Ising model on the stacked honeycomb lattice, with J₁, J₂, J₃ and h

The infinite stacked honeycomb lattice consists of the integer points (x, y, z) with x − y not divisible by 3, with metric R² = x² + xy + y² + 2z². Each site has a spin σ = ±1, and H = Σ J σᵢσⱼ − Σ h σᵢ, counting each pair once, with couplings labelled by symmetry class.

class | R² | example | pairs per site
1 | 1 | (1,0,0) to (0,1,0) | 3/2
2 | 2 | (1,0,0) to (1,0,1) | 1
3 | 3 | (0,1,0) to (1,0,1), Δz = ±1 | 3

Bound the ground-state energy per site, E₀, for (J₁, J₂, J₃, h) = (3, 1, 1, 15), (−3, −1, 1, 1), (−4, 1, −1, 1) and (3, 1, 1, 1).

With spatial averages M = ⟨σ⟩ and C = ⟨σᵢσⱼ⟩, the energy per site is E = (3/2)J₁C₁ + J₂C₂ + 3J₃C₃ − hM. An inequality that holds in every state of a small cluster can be averaged over all the cluster's symmetry images. That makes it a linear constraint on these moments in any configuration, periodic or not. Below, a, b, c, … are the values on a cluster's sites, in order, and brackets give the classes of their pairs. Each step adds a constraint that the last optimum violates, and minimizes E again. The steps were picked from a wider search, with the final certificate known.

For (3, 1, 1, 15), E = −15M + (9/2)C₁ + C₂ + 3C₃. Term by term, E ≥ −47/2 at the moments (M, C₁, C₂, C₃) = (1, −1, −1, −1).
On the pair a (1,0,0), b (0,1,0) [in class 1], L₁ = ⟨(1−a)(1−b)⟩ = 1 − 2M + C₁ ≥ 0. It was −2 at the last optimum; now linear programming gives E ≥ −29/2 at (1, 1, −1, −1).
On (0,1,0), (1,0,1) [in class 3], L₂ = ⟨(1−a)(1−b)⟩ = 1 − 2M + C₃ ≥ 0. It was −2; now E ≥ −17/2 at (1, 1, −1, 1).
On (1,0,0), (1,0,1) [in class 2], L₃ = ⟨(1−a)(1−b)⟩ = 1 − 2M + C₂ ≥ 0. It was −2, but (0, −1, −1, −1) still reaches −17/2.
On the right triangle a (1,0,0), b (0,1,0), c (1,0,1) [ab in class 1; ac in 2; bc in 3], ⟨(a+b+c)²⟩ = 3 + 2C₁ + 2C₂ + 2C₃ ≥ 1, as the sum is odd, so L₄ = 1 + C₁ + C₂ + C₃ ≥ 0. It was −2; now E ≥ −47/6 at (1/3, −1/3, −1/3, −1/3).
On the rectangle a (1,0,0), b (0,1,0), c (1,0,1), d (0,1,1) [ab, cd in 1; ac, bd in 2; ad, bc in 3], ⟨(a+b+c+d−1)²⟩ = 5 − 8M + 4C₁ + 4C₂ + 4C₃ ≥ 1, so L₅ = 1 − 2M + C₁ + C₂ + C₃ ≥ 0. It was −2/3; now E ≥ −15/2 at (1/2, 0, 0, 0).
The certificate is E + 15/2 = 4L₁ + (5/2)L₂ + (1/2)L₃ + (1/2)L₅, in which no term is negative. From above, a search of periodic cells suggests σ = −1 only where 2x − 2y + 3z ≡ 1 mod 6 (4-site cell). Per cell 3 of 6, 2 of 4 and 6 of 12 pairs are antiparallel, which matches the optimum, so E₀ = −15/2.
Relative to the ordering energy (a uniformly random configuration’s energy minus this one’s), 15/2, the gap went 213%, 93%, 13%, 13%, 4.4%, 0, and dropping one constraint reopens it to 107% (L₁), 67% (L₂), 13% (L₃) or 4.4% (L₅). For general couplings the multipliers are (3J₁ − 2J₂ − 6J₃ + h)/4 on L₁, (6J₃ + h − 3J₁ − 2J₂)/4 on L₂, (2J₂ + h − 3J₁ − 6J₃)/4 on L₃ and (3J₁ + 2J₂ + 6J₃ − h)/4 on L₅. Varying h alone, the proof holds for 13 ≤ h ≤ 17. Below 13 the structure is beaten by σ = −1 only where x − y ≡ 2 mod 3 (2-site cell), with moments (0, −1, 1, −1). Above 17 it is beaten by σ = +1 everywhere, with moments (1, 1, 1, 1).

For (−3, −1, 1, 1), E = −M − (9/2)C₁ − C₂ + 3C₃. With L₁ to L₅, E ≥ −17/2 at (0, 1, 1, −1).
On the sites of L₄, (b+c−a)² ≥ 1 gives L₆ = 1 − C₁ − C₂ + C₃ ≥ 0. It was −2; now E ≥ −13/2 at (0, 1, −1, −1).
The certificate is E + 13/2 = (1/2)L₂ + L₆ + (7/2)(1 − C₁) + (3/2)(1 + C₃). Take σ = −1 only where z ≡ 0 mod 2 (4-site cell). Per cell 0 of 6, 4 of 4 and 12 of 12 pairs are antiparallel, which matches the optimum, so E₀ = −13/2.
Relative to the ordering energy, 13/2, the gap went 31%, 0, and dropping one constraint reopens it to 31% (L₆). Dropping just L₂ costs nothing. For general couplings the multipliers are h/2 on L₂, −J₂ on L₆, (2J₂ − 3J₁)/2 on (1 − C₁) and (2J₂ + 6J₃ − h)/2 on (1 + C₃). Varying h alone, the proof holds for 0 ≤ h ≤ 4. Above 4 the structure is beaten by σ = +1 everywhere, with moments (1, 1, 1, 1).

For (−4, 1, −1, 1), E = −M − 6C₁ + C₂ − 3C₃. With L₁ to L₆, E ≥ −10 at (0, 1, −1, 1).
On the sites of L₄, (a−b+c)² ≥ 1 gives L₇ = 1 − C₁ + C₂ − C₃ ≥ 0. It was −2; now E ≥ −9 at (1, 1, 1, 1).
The certificate is E + 9 = (1/2)L₃ + (1/2)L₇ + (11/2)(1 − C₁) + (5/2)(1 − C₃). Take σ = +1 everywhere. Per cell 0 of 3, 0 of 2 and 0 of 6 pairs are antiparallel, which matches the optimum, so E₀ = −9.
Relative to the ordering energy, 9, the gap went 11%, 0, and dropping one constraint reopens it to 11% (L₇). Dropping just L₃ costs nothing. As C₂ = 1 + L₇ − (1 − C₁) − (1 − C₃), and C₂ ≤ 1 always, any configuration within ε of E₀ has 1 − (2/5)ε ≤ C₂ ≤ 1.

For (3, 1, 1, 1), E = −M + (9/2)C₁ + C₂ + 3C₃. With L₁ to L₇, E ≥ −13/2 at (0, −1, 1, −1).
The certificate is E + 13/2 = (1/2)L₄ + (1/2)L₅ + (7/2)(1 + C₁) + 2(1 + C₃). Take σ = −1 only where x − y ≡ 2 mod 3 (2-site cell). Per cell 3 of 3, 0 of 2 and 6 of 6 pairs are antiparallel, which matches the optimum, so E₀ = −13/2.
Relative to the ordering energy, 13/2, dropping one constraint reopens the gap to 15% (L₄). Dropping just L₅ costs nothing. For general couplings the multipliers are (2J₂ − h)/2 on L₄, h/2 on L₅, (3J₁ − 2J₂)/2 on (1 + C₁) and 3J₃ − J₂ on (1 + C₃). Varying h alone, the proof holds for 0 ≤ h ≤ 2.

The searches whose results were kept took 0.7 s.